Classical Heisenberg spins on the zincblende lattice, with J₁ and J₂

The infinite zincblende lattice has sites (0,0,0) of type A and (1,1,1) of type B, repeated with periods (2,2,0), (2,0,2) and (0,2,2), with metric R² = x² + y² + z². Each site has a classical unit vector S in three dimensions, and H = Σ J Sᵢ·Sⱼ, counting each pair once, with couplings labelled by symmetry class.

class | R² | example | pairs per site
1 | 3 | (0,0,0) to (1,1,1), A–B | 2
2 | 8 | (0,0,0) to (2,2,0), A–A | 3

Bound the ground-state energy per site, E₀, for (J₁, J₂) = (10, 11), (−1, 1), (12, 5) and (2, 1).

Decimal bounds are rounded outwards (lower ones down, upper ones up). Gaps come from the printed bounds.

The Luttinger–Tisza method relaxes |S| = 1 on every site to ⟨|S|²⟩ = 1 on average. The energy is then a quadratic form in Fourier modes, so E₀ ≥ min λ(k), where λ is the lowest eigenvalue of Λ = ½ Σ J e^(ik·r), summed over the separations r from one sublattice to another. Here k·r = ux + vy + wz, and the sublattices are those of (0,0,0) and (1,1,1). The nonzero upper entries are
Λ₁₁ = 2J₂(cos 2u cos 2v + cos 2u cos 2w + cos 2v cos 2w)
Λ₁₂ = 2J₁(cos u cos v cos w − i sin u sin v sin w)

Symmetric points of the zone, with some exact eigenvalues, are:
k₁ = (0°, 0°, 0°)
k₂ = (90°, 0°, 0°): −2J₂, 0
k₃ = (90°, 45°, 0°): −2J₂, 0
k₄ = (45°, 45°, 45°): −J₁, J₁

For (10, 11), in terms of each class's mean C = ⟨Sᵢ·Sⱼ⟩, the energy per site is E = 20C₁ + 33C₂ ≥ −53. A squared sum of the spins a, b, c, … of a cluster is never negative, and averaging it over the cluster's symmetry images constrains these means. Brackets give the classes of its pairs. Elaborate squares can do better than simple ones, but are listed only where they match the best bound from λ.
On the centred tetrahedron a (0,0,0), b (2,2,0), c (1,1,1), d (2,0,2), e (0,2,2) [ac, bc, cd, ce in class 1; ab, ad, ae, bd, be, de in 2], L₁ = ⟨|a + b + c + d + e|²⟩ = 5 + 8C₁ + 12C₂ ≥ 0.
On the regular tetrahedron a (0,0,0), b (−2,2,0), c (−2,0,2), d (0,2,2) [all pairs in class 2], ⟨|a + b + c + d|²⟩ = 4 + 12C₂, so L₂ = 1 + 3C₂ ≥ 0. So E + 27/2 = (5/2)L₁ + L₂ ≥ 0.
In floating point, λ = −5.5876, −22, −22, −10 at the symmetric points. The least found is −22, at k₂ and k₃. That is weaker than the bound so far. The eigenvector at (90°, 30°, 0°) would need |S|² = (2, 0) on the sublattices.
Lyons and Kaplan fix ⟨|S|²⟩ on each type of site, so a shift of Λ’s diagonal that sums to zero costs unit spins nothing. Adding 96/11 on A and −96/11 on B lifts the least λ to −146/11, at every k sampled. A grid of N steps along each reciprocal period misses at most B(2π/N)²/8, where B sums bounds on Λ's second derivatives in those phases. With B = 441/4, the grid N = 64 (refined only where needed, in interval arithmetic) has the least λ = −146/11, and so proves E₀ ≥ −13.41, in 3 s.
Coplanar spins at azimuth k·r + φ on the site at r (one φ for each sublattice), with k = (0°, 0°, 76.9°), φ = (0°, 180°), all at polar angle 90° (as whenever none is given), have C = (−0.22665, −0.26484) and E ≤ −13.2727. So −13.41 ≤ E₀ ≤ −13.2727. Relative to the size of the upper bound, the gaps were 299% (bonds), 1.7% (squares) and 1.0% (Lyons–Kaplan, all from the grid and rounding).

For (−1, 1), E = −2C₁ + 3C₂ ≥ −5.
On the sites of L₁, L₃ = ⟨|a + b − c + d + e|²⟩ = 5 − 8C₁ + 12C₂ ≥ 0. So E + 5/4 = (1/4)L₃ ≥ 0.
Here λ = −0.6056, −2, −2, −1 at the symmetric points. The least found is −2, at k₂ and k₃. That is weaker than the bound so far. The eigenvector at (90°, 30°, 0°) would need |S|² = (2, 0) on the sublattices.
Adding 3/4 on A and −3/4 on B lifts the least λ to −5/4, at every k sampled.
Coplanar spins with k = (0°, 0°, 75.5°), φ = (0°, 0°) have C = (0.2504, −0.2497) and E ≤ −1.2499. So −5/4 ≤ E₀ ≤ −1.2499. The gaps were 300% (bonds) and 0.0080% (squares, at the level of rounding).

For (12, 5), E = 24C₁ + 15C₂ ≥ −39.
On the tetrahedron a (0,0,0), b (2,2,0), c (1,1,1), d (2,0,2) [ac, bc, cd in 1; ab, ad, bd in 2], L₄ = ⟨|a + b + 2c + d|²⟩ = 7 + 12C₁ + 6C₂ ≥ 0.
On the sites of L₁, ⟨|a + b + 2c + d + e|²⟩ = 8 + 16C₁ + 12C₂, so L₅ = 2 + 4C₁ + 3C₂ ≥ 0. So E + 13 = L₄ + 3L₅ ≥ 0.
Here λ = −13.3019, −10, −10, −12 at the symmetric points. The least found is −13.3019, at k₁. That is weaker than the bound so far. The eigenvector at (0°, 0°, 0°) would need |S|² = (0.47, 1.53) on the sublattices.
Adding −11/5 on A and 11/5 on B lifts the least λ to −61/5, at every k sampled. With B = 117/2, the grid N = 64 has the least λ = −61/5, and so proves E₀ ≥ −12.271, in 3 s.
Coplanar spins with k = (180°, 0°, 53.1°), φ = (0°, 0°) have C = (−0.60042, 0.14734) and E ≤ −12.1999. So −12.271 ≤ E₀ ≤ −12.1999. The gaps were 220% (bonds), 6.6% (squares) and 0.58% (Lyons–Kaplan, all from the grid and rounding).

For (2, 1), E = 4C₁ + 3C₂ ≥ −7. Better, E + 2 = L₅ ≥ 0.
Here λ = −2, −2, −2, −2 at the symmetric points. The least found is −2, at every k sampled.
Coplanar spins with k = (0°, 0°, 60°), φ = (0°, 180°) have C = (−1/2, 0) and E = −2. So E₀ = −2. The gaps were 250% (bonds) and 0 (squares).